Order of two Bloch levels at Γ in a body-centred tetragonal lattice with space group I4₁

A particle in the infinite continuum has H = −∇² + V, with

V = −0.6 C₁ − 0.1 C₂
C₁ = sin x sin y
C₂ = cos(2x + y) cos z + cos(x − 2y) sin z

The coordinates are the phases bᵢ·r of the conventional cell's reciprocal basis, so ∇² = ∂x² + ∂y² + 1.5∂z², with energies in units of ħ²b₁²/2m. Reciprocal vectors G = (h, j, l) have integer entries with h + j + l even, and |G|² = h² + j² + 1.5l².

At Bloch vector k = (0, 0, 0), sector A is odd under (x, y, z) → (−y, x + π, z + π/2). Sector B is even under (−y, x + π, z + π/2). Bound their lowest levels, E_A and E_B, and Δ = E_B − E_A.

Bounds and percentage ranges are rounded outwards (lower limits down, upper ones up). Percentages and bounds on Δ come from the printed numbers.

Term by term V ≥ −(0.6×1 + 0.1×2) = −0.8, and subdividing the cell proves V ≥ v = −0.639.

Sector A has symmetrized waves of kinetic energy 2, 2.5, 2.5, …, of which 13 are needed.

function | kinetic energy t | mean square
f₁ = cos x cos y | 2 | 1/4
f₂ = cos x cos z + cos y sin z | 2.5 | 1/2
f₃ = cos x sin z − cos y cos z | 2.5 | 1/2
f₄ = cos(2x − y) sin z + cos(x + 2y) cos z | 6.5 | 1/2
f₅ = sin 2x sin 2y | 8 | 1/4
f₆ = cos(3x + y) + cos(x − 3y) | 10 | 1
f₇ = cos(3x − y) + cos(x + 3y) | 10 | 1
f₈ = cos 3x cos z + cos 3y sin z | 10.5 | 1/2
f₉ = cos 3x sin z − cos 3y cos z | 10.5 | 1/2
f₁₀ = cos(3x + 2y) cos z + cos(2x − 3y) sin z | 14.5 | 1/2
f₁₁ = cos 3x cos 3y | 18 | 1/4
f₁₂ = cos(4x − y) cos z − cos(x + 4y) sin z | 18.5 | 1/2
f₁₃ = cos(4x + 3y) cos z − cos(3x − 4y) sin z | 26.5 | 1/2

C₁f₁ = (1/4) f₅
C₂f₁ = (1/4) f₂ + (1/4) f₄ + (1/4) f₈ + (1/4) f₁₀
Vf₁ = −0.025 f₂ − 0.025 f₄ − 0.15 f₅ − 0.025 f₈ − 0.025 f₁₀
C₁f₅ = (1/4) f₁ − (1/8) f₆ − (1/8) f₇ + (1/4) f₁₁
C₂f₅ = (1/4) f₃ − (1/4) f₉ + (1/4) f₁₂ − (1/4) f₁₃
Vf₅ = −0.15 f₁ − 0.025 f₃ + 0.075 f₆ + 0.075 f₇ + 0.025 f₉ − 0.15 f₁₁ − 0.025 f₁₂ + 0.025 f₁₃

So f₁ has energy θ = 2, and squared couplings (after normalization) w₂ = 0.025²×2 = 0.00125, w₄ = 0.025²×2 = 0.00125, w₅ = 0.15² = 0.0225, w₈ = 0.025²×2 = 0.00125 and w₁₀ = 0.025²×2 = 0.00125. Orthogonal to f₁ and f₅, H ≥ t + v ≥ 2.5 − 0.639 = 1.861. So E = 1.852 is a lower bound if the Schur complement of H − E on f₁ and f₅ is nonnegative. Each other function lowers that by at most the product of its couplings over t + v − E, which leaves 1/4 × [[a, b], [b, c]], with
a = 0.148 − 0.00125/0.009 − 0.00125/4.009 − 0.00125/8.009 − 0.00125/12.009 ≥ 0.0085
c = 6.148 − 0.00125/0.009 − 0.045/7.509 − 0.00125/8.009 − 0.0225/15.509 − 0.00125/16.009 − 0.00125/24.009 ≥ 6.0013
b = −0.15
As a > 0 and ac ≥ b², E_A ≥ 1.852. From above, f₁ + u f₅ has energy (2 − 0.3 u + 8 u²)/(1 + u²), and u = 0.025 gives E_A ≤ 1.997.

Sector B starts at t = 0, 2, 2.5, …, of which nine are needed.

function | t | mean square
g₁ = 1 | 0 | 1
g₂ = sin x sin y | 2 | 1/4
g₃ = cos x cos z − cos y sin z | 2.5 | 1/2
g₄ = cos 2x + cos 2y | 4 | 1
g₅ = cos(2x + y) cos z + cos(x − 2y) sin z | 6.5 | 1/2
g₆ = cos(2x − y) sin z − cos(x + 2y) cos z | 6.5 | 1/2
g₇ = cos 2x cos 2y | 8 | 1/4
g₈ = cos 3x cos z − cos 3y sin z | 10.5 | 1/2
g₉ = cos(3x + 2y) cos z − cos(2x − 3y) sin z | 14.5 | 1/2

C₁g₁ = g₂
C₂g₁ = g₅
Vg₁ = −0.6 g₂ − 0.1 g₅
C₁g₂ = (1/4) g₁ − (1/4) g₄ + (1/4) g₇
C₂g₂ = −(1/4) g₃ − (1/4) g₆ + (1/4) g₈ − (1/4) g₉
Vg₂ = −0.15 g₁ + 0.025 g₃ + 0.15 g₄ + 0.025 g₆ − 0.15 g₇ − 0.025 g₈ + 0.025 g₉

Here θ = 0, and w₂ = 0.6²/4 = 0.09 and w₅ = 0.1²/2 = 0.005. Keeping g₁ and g₂, with E = −0.0456 below 2.5 − 0.639:
a = 0.0456 − 0.005/5.9066 ≥ 0.04475
c = 0.5114 − 0.0003125/1.9066 − 0.0225/3.4066 − 0.0003125/5.9066 − 0.005625/7.4066 − 0.0003125/9.9066 − 0.0003125/13.9066 ≥ 0.50376
b = −0.15
As a > 0 and ac ≥ b², E_B ≥ −0.0456. From above, g₁ + u g₂ has energy (−0.3 u + 0.5 u²)/(1 + 0.25 u²), and u = 0.29 gives E_B ≤ −0.0440.

So far −2.0426 ≤ Δ ≤ −1.896, which already puts B lower. Now let P project on a sector's n functions of least kinetic energy, listed above or not. Ritz's upper bound ignores the rest. Schur's lower bound keeps the couplings to them, but lowers V to −0.639 among them. Aronszajn's lowers W = V + 0.639 ≥ 0 to WP(PWP)⁻¹PW, and also bounds the second level, which Temple's inequality needs.

sector | n | Ritz (upper) | Schur | Aronszajn | Temple | (upper − best lower)/splitting | time
A | 1 | 2.00 | 1.85 | 1.85 | no bound | 7.4% | 5 ms
A | 3 | 1.9976 | 1.9926 | 1.9927 | 1.9434 | 0.24% | 5 ms
A | 10 | 1.9972 | 1.9927 | 1.9927 | 1.9464 | 0.22% | 5 ms
A | 27 | 1.9932105 | 1.9932089 | 1.9932089 | 1.9931629 | 7.8×10⁻⁵% | 7 ms
B | 1 | 0.000 | −0.065 | −0.059 | −0.061 | 2.9% | 4 ms
B | 4 | −0.0440 | −0.0456 | −0.0455 | −0.0477 | 0.074% | 4 ms
B | 9 | −0.045277 | −0.045352 | −0.045351 | −0.045564 | 0.0036% | 5 ms
B | 20 | −0.0453431 | −0.0453466 | −0.0453466 | −0.0453665 | 0.00017% | 6 ms

Hence −2.0385571 ≤ Δ ≤ −2.0385520, and B is lower. Among all the levels at this k (uncertified), E_B is band 1.

First-order perturbation theory gives Δ = −2. Second order gives 2 − 0.00125/0.5 − 0.00125/4.5 − 0.0225/6 − 0.00125/8.5 − 0.00125/12.5 ≈ 1.99322516 for A, which is provably too high, by 0.00071% to 0.00080% of |Δ|. For B it gives 0 − 0.09/2 − 0.005/6.5 ≈ −0.04576923, which is provably too low, by about 0.021% of |Δ|.

Against E_A ≈ 1.993209 (from a more precise calculation), at n = 10 the Ritz value, 1.997189, is 0.003980 too high and the Schur bound, 1.992750, is 0.000459 too low. The omitted part of the state has mean kinetic energy 8.1 and mean potential −0.01 (uncertified), where the bound assumes −0.639. Giving every omitted function the least of their kinetic energies, 8, makes the Schur bound 1.992549, which multiplies its error by 1.4. Using the floor −0.8 instead makes the Schur bound 1.992616, which multiplies its error by 1.3.